Traces of powers of H for six Pauli strings on four qubits

Each site has a spin ½ with Pauli matrices X, Y, Z, and a string is a product of these. From symmetries and four moments of the spectrum, bound the lowest eigenvalue E₀ of
  (a) H = 4Z₁Y₂ − Z₁X₃ − 4X₂Z₄ − 2X₃Z₄ − 3Z₁Z₂Z₃ + 2X₁X₃X₄
  (b) H = 3Z₁Y₂ + Z₁X₃ − 2X₂Z₄ + X₃Z₄ + 2Z₁Z₂Z₃ + X₁X₃X₄
  (c) H = −2Z₁Y₂ − 2Z₁X₃ − 2X₂Z₄ + X₃Z₄ − 2Z₁Z₂Z₃ − 2X₁X₃X₄

Bounds are rounded outwards (lower ones down, upper ones up). Percentages come from the rounded numbers as printed.

(a) Let τ be the trace divided by 16, which picks out the constant term. Then τ(H) = 0 and τ(H²) = 16 + 1 + 16 + 4 + 9 + 4 = 50. The commuting pairs give
  2(4Z₁Y₂)(−Z₁X₃) = −8Y₂X₃
  2(4Z₁Y₂)(−2X₃Z₄) = −16Z₁Y₂X₃Z₄
  2(−Z₁X₃)(−4X₂Z₄) = 8Z₁X₂X₃Z₄
  2(−Z₁X₃)(−2X₃Z₄) = 4Z₁Z₄
  2(−4X₂Z₄)(−2X₃Z₄) = 16X₂X₃
  2(−3Z₁Z₂Z₃)(2X₁X₃X₄) = 12Y₁Z₂Y₃X₄
so H² = 50 − 8Y₂X₃ − 16Z₁Y₂X₃Z₄ + 8Z₁X₂X₃Z₄ + 4Z₁Z₄ + 16X₂X₃ + 12Y₁Z₂Y₃X₄. Pairing equal strings, τ(H³) = 0 and τ(H⁴) = 50² + 8² + 16² + 8² + 4² + 16² + 12² = 3300.

By Samuelson's inequality, a value taken by a fraction w of a list is within √(variance·(1/w − 1)) of its mean. With w = 1/16, E₀ ≥ −√(50·15) = −5√30 ≥ −27.3862.

The string Z₂Y₃ anticommutes with every term, so −E₀ is a level of equal multiplicity, and E₀² fills at least 1/8 of the spectrum of H². For H², the variance is τ(H⁴) − τ(H²)². Here the mean is 50 and the variance is 3300 − 2500 = 800. So E₀² ≤ 50 + √(800·7) = 50 + 20√14, and E₀ ≥ −11.1729.

The best mixed state proportional to (H − b)² has as its energy the lower root of τ(H²)x² − τ(H³)x − τ(H²)². From 50x² − 2500 = 0, E₀ ≤ −5√2 ≤ −7.0710. To do better, start from the uniform mixture with Z₁Y₂ = −1, Z₁X₃ = X₃Z₄ = 1. With c = cos θ and s = sin θ, U = exp(iθG/2) has U†PU = cP + i·sPG if P anticommutes with G. Apply U in turn for
  G = Z₁Z₂Z₄, c₁ = 21/29, s₁ = −20/29
  G = Z₂Y₃, c₂ = 24/25, s₂ = 7/25
  G = X₁Y₄, c₃ = 40/41, s₃ = 9/41
Only products of the fixed strings have nonzero means in the starting state, so ⟨Z₁Y₂⟩ = −c₁c₂c₃ = −4032/5945, ⟨Z₁X₃⟩ = ⟨X₃Z₄⟩ = c₂c₃ = 192/205, ⟨X₂Z₄⟩ = −s₁c₂c₃ = 768/1189, ⟨Z₁Z₂Z₃⟩ = s₂c₃ = 56/205, ⟨X₁X₃X₄⟩ = −c₂s₃ = −216/1025. This gives ⟨H⟩ = 4·(−4032/5945) − 192/205 − 4·(768/1189) − 2·(192/205) − 3·(56/205) + 2·(−216/1025) ≤ −9.3472.

Hence −11.1729 ≤ E₀ ≤ −9.3472, a gap of 20% of the trial energy's depth below the spectrum's mean (at 0). Numerically (uncertified) E₀ ≈ −9.9971, so the lower bound has 64% of the slack.

(b) Here τ(H²) = 9 + 1 + 4 + 1 + 4 + 1 = 20. The commuting pairs give
  2(3Z₁Y₂)(Z₁X₃) = 6Y₂X₃
  2(3Z₁Y₂)(X₃Z₄) = 6Z₁Y₂X₃Z₄
  2(Z₁X₃)(−2X₂Z₄) = −4Z₁X₂X₃Z₄
  2(Z₁X₃)(X₃Z₄) = 2Z₁Z₄
  2(−2X₂Z₄)(X₃Z₄) = −4X₂X₃
  2(2Z₁Z₂Z₃)(X₁X₃X₄) = −4Y₁Z₂Y₃X₄
so H² = 20 + 6Y₂X₃ + 6Z₁Y₂X₃Z₄ − 4Z₁X₂X₃Z₄ + 2Z₁Z₄ − 4X₂X₃ − 4Y₁Z₂Y₃X₄. Pairing equal strings, τ(H³) = 0 and τ(H⁴) = 20² + 6² + 6² + 4² + 2² + 4² + 4² = 524.

With w = 1/16, E₀ ≥ −√(20·15) = −10√3 ≥ −17.3206.

The string Z₂Y₃ anticommutes with every term, so E₀² fills at least 1/8 of the spectrum of H². Here the mean is 20 and the variance is 524 − 400 = 124. So E₀² ≤ 20 + √(124·7) = 20 + 2√217, and E₀ ≥ −7.033.

From 20x² − 400 = 0, E₀ ≤ −2√5 ≤ −4.4721. To do better, take these blocks side by side (unnormalized, with Z = 1 on ↑):
  (3 + 4i)|↑↑↑⟩ + (−4 − 6i)|↑↑↓⟩ + 7|↑↓↑⟩ − 5|↑↓↓⟩ on sites 1, 2 and 3, with ⟨X₂⟩ = 82/151, ⟨X₃⟩ = ⟨Z₁X₃⟩ = −142/151, ⟨X₁X₃⟩ = 0, ⟨Z₁Y₂⟩ = −116/151, ⟨Z₁Z₂Z₃⟩ = −51/151
  |↑⟩ on site 4, with ⟨X₄⟩ = 0, ⟨Z₄⟩ = 1
A term's mean is the product of its parts' means in the blocks. This gives ⟨H⟩ = 3·(−116/151) − 142/151 − 2·(82/151) − 142/151 + 2·(−51/151) = −898/151 ≤ −5.9470.

Hence −7.033 ≤ E₀ ≤ −5.9470, a gap of 18% of the trial energy's depth below the spectrum's mean (at 0). Numerically E₀ ≈ −6.3578, so the lower bound has 62% of the slack.

(c) Here τ(H²) = 4 + 4 + 4 + 1 + 4 + 4 = 21. The commuting pairs give
  2(−2Z₁Y₂)(−2Z₁X₃) = 8Y₂X₃
  2(−2Z₁Y₂)(X₃Z₄) = −4Z₁Y₂X₃Z₄
  2(−2Z₁X₃)(−2X₂Z₄) = 8Z₁X₂X₃Z₄
  2(−2Z₁X₃)(X₃Z₄) = −4Z₁Z₄
  2(−2X₂Z₄)(X₃Z₄) = −4X₂X₃
  2(−2Z₁Z₂Z₃)(−2X₁X₃X₄) = −8Y₁Z₂Y₃X₄
so H² = 21 + 8Y₂X₃ − 4Z₁Y₂X₃Z₄ + 8Z₁X₂X₃Z₄ − 4Z₁Z₄ − 4X₂X₃ − 8Y₁Z₂Y₃X₄. Pairing equal strings, τ(H³) = 0 and τ(H⁴) = 21² + 8² + 4² + 8² + 4² + 4² + 8² = 681.

With w = 1/16, E₀ ≥ −√(21·15) = −3√35 ≥ −17.7483.

The string Z₂Y₃ anticommutes with every term, so E₀² fills at least 1/8 of the spectrum of H². Here the mean is 21 and the variance is 681 − 441 = 240. So E₀² ≤ 21 + √(240·7) = 21 + 4√105, and E₀ ≥ −7.8733.

From 21x² − 441 = 0, E₀ ≤ −√21 ≤ −4.5825. To do better, start from the uniform mixture with Z₁Y₂ = Z₁X₃ = 1, X₃Z₄ = −1. Apply U in turn for
  G = Z₁Z₂Z₄, c₁ = 21/29, s₁ = 20/29
  G = X₁Y₄, c₂ = 24/25, s₂ = 7/25
  G = Z₂Y₃, c₃ = 24/25, s₃ = 7/25
Then ⟨Z₁Y₂⟩ = c₁c₂c₃ = 12096/18125, ⟨Z₁X₃⟩ = c₂c₃ = 576/625, ⟨X₂Z₄⟩ = s₁c₂c₃ = 2304/3625, ⟨X₃Z₄⟩ = −c₂c₃ = −576/625, ⟨Z₁Z₂Z₃⟩ = c₂s₃ = 168/625, ⟨X₁X₃X₄⟩ = s₂c₃ = 168/625. This gives ⟨H⟩ = −2·(12096/18125) − 2·(576/625) − 2·(2304/3625) − 576/625 − 2·(168/625) − 2·(168/625) ≤ −6.4459.

Hence −7.8733 ≤ E₀ ≤ −6.4459, a gap of 22% of the trial energy's depth below the spectrum's mean (at 0). Numerically E₀ ≈ −7.0690, so the lower bound has 56% of the slack.